Sturmian bounds for H₆⁵⁺ as a piece of the simple cubic lattice

Nuclei 1–6, each of charge 1, are fixed at (0,1,1), (1,0,1), (1,1,0), (1,1,1), (1,2,1) and (2,1,1), in units of 4. An electron in ℝ³, at distances r₁, …, r₆ from them, has H = −½Δ − 1/r₁ − … − 1/r₆ in atomic units. We enclose its ground energy E.

Bounds are rounded outwards (lower ones down, upper ones up), and the ratios Mv/v up for E's lower bound and down for its upper one. Gaps and percentages of −E come from the printed bounds.

The point group C₄v makes the sites within {1,2,5,6} equivalent. The table gives the distances Rᵢⱼ, the potential of the other charges Zⱼ, and ⟨H⟩ (rounded up) in each nucleus's own 1s orbital. Distances, overlaps and matrices are shown rounded, but used unrounded.
site | to 1 | to 2 | to 3 | to 4 | to 5 | to 6 | Σ Zⱼ/Rᵢⱼ | 1s energy
1 | 0 | 5.66 | 5.66 | 4 | 5.66 | 8 | 0.905 | −1.40
3 | 5.66 | 5.66 | 0 | 4 | 5.66 | 5.66 | 0.957 | −1.45
4 | 4 | 4 | 4 | 0 | 4 | 4 | 1.25 | −1.74
Site 4 gives E ≤ −1.74, and merging all 6 units of charge gives E ≥ −18.

In the inner product of −½Δ + k²/2, k/rᵢ = Σₙ Pᵢₙ/n, where Pᵢₙ projects on the n² Sturmians of shell n about site i (hydrogen orbitals, all with exponent k). So H ≥ −k²/2 exactly when K = Σ ZᵢPᵢₙ/n is at most k (Birman–Schwinger). Past shell N, replacing 1/n by 1/(N+1) raises K and gives a lower bound on E, while replacing it by 0 gives an upper bound. As Σₙ Pᵢₙ = 1, either leaves a finite matrix.

For N = 1, K ≤ 3 + ½Σ ZᵢPᵢ₁, and that sum's nonzero eigenvalues are those of Mᵢⱼ = S(Rᵢⱼ)Zⱼ, with the overlap S(R) = (1+kR)e^(−kR). For a positive v, the top one lies between the least and greatest (Mv)ᵢ/vᵢ (Collatz–Wielandt). At k = 3.55, S(4) = 1.0×10⁻⁵ and the rest are under 0.0005. With v = 1 the greatest ratio is 1.001. So K ≤ 3 + 1.001/2 ≤ 3.55, and E ≥ −6.30125.
For the upper bound, K ≥ Σ ZᵢPᵢ₁. At k = 1.13, S(4) = 0.060, S(5.66) = 0.012 and S(8) = 0.0012. Here are M, with its columns summed over equivalent sites, and a v:
M | 1,2,5,6 | 3 | 4 | v | Mv/v
1 | 1.026 | 0.012 | 0.060 | 1 | 1.158
3 | 0.050 | 1 | 0.060 | 1 | 1.169
4 | 0.240 | 0.060 | 1 | 2 | 1.150
So K reaches 1.150 ≥ 1.13, and E ≤ −0.63845.

More shells, with k tuned, give these bounds in interval arithmetic. Only functions invariant under C₄v are needed, as the ground state is positive.
N | functions | tail 6/(N+1) | lower | upper | gap/(−E) | time
1 | 3 | 3 | −6.13 | −0.65 | 311% | 20 ms
2 | 10 | 2 | −3.56 | −0.82 | 156% | 20 ms
3 | 22 | 3/2 | −2.54 | −1.09 | 82% | 20 ms
4 | 40 | 6/5 | −2.06 | −1.35 | 40% | 20 ms
6 | 104 | 6/7 | −1.82 | −1.69 | 7.4% | 40 ms
8 | 212 | 2/3 | −1.782 | −1.737 | 2.6% | 80 ms
12 | 612 | 6/13 | −1.769 | −1.754 | 0.85% | 0.4 s
16 | 1336 | 6/17 | −1.7651 | −1.7589 | 0.35% | 2.7 s
18 | 1850 | 6/19 | −1.7644 | −1.7599 | 0.26% | 5.5 s
From N = 12 to 18 the gap falls like N^−3.0. The upper bound passes site 4's −1.74 by N = 12. An uncertified Ritz calculation in 294 Gaussians gives −1.7626.

A cut only misprices the weight beyond it. Here, uncertified, are the N = 18 trial state's weights ⟨Pᵢₙ⟩ in percent, the Gaussians' ⟨1/rᵢ⟩ = −∂E/∂Zᵢ, and the same derivative of the N = 2 lower bound.
site | n=1 | 2 | 3 | 4 | 5 | 6 | 7 | n>7 | ⟨1/rᵢ⟩ | at N=2
1 | 0.8 | 2.0 | 7.9 | 21.8 | 32.0 | 20.5 | 5.4 | 9.6 | 0.254 | 1.07
3 | 1.5 | 3.2 | 10.3 | 24.7 | 31.4 | 16.1 | 3.2 | 9.6 | 0.273 | 1.07
4 | 62.9 | 26.7 | 6.8 | 1.9 | 0.8 | 0.4 | 0.1 | 0.4 | 0.951 | 1.77
So ⟨−½Δ⟩ ≈ −1.763 + 4×0.254 + 0.273 + 0.951 ≈ 0.48. Cutting only some sites from 12 shells to 2 drops the lower bound from −1.769 to −3.003 for {1,2,5,6} (70% of −E), −1.948 for {3} (10%) and −1.780 for {4} (0.63%).

Multiplying every length by t, at N = 12, with the nuclear repulsion U ≥ 2.914/t:
t | E | gap/(−E) | E + U at least
0.25 | [−5.0237, −5.0208] | 0.058% | 6.63
0.5 | [−2.9951, −2.9907] | 0.15% | 2.83
0.75 | [−2.1909, −2.1834] | 0.34% | 1.69
1 | [−1.769, −1.754] | 0.86% | 1.14
1.25 | [−1.516, −1.492] | 1.6% | 0.815
1.5 | [−1.352, −1.315] | 2.8% | 0.590
2 | [−1.159, −1.088] | 6.5% | 0.298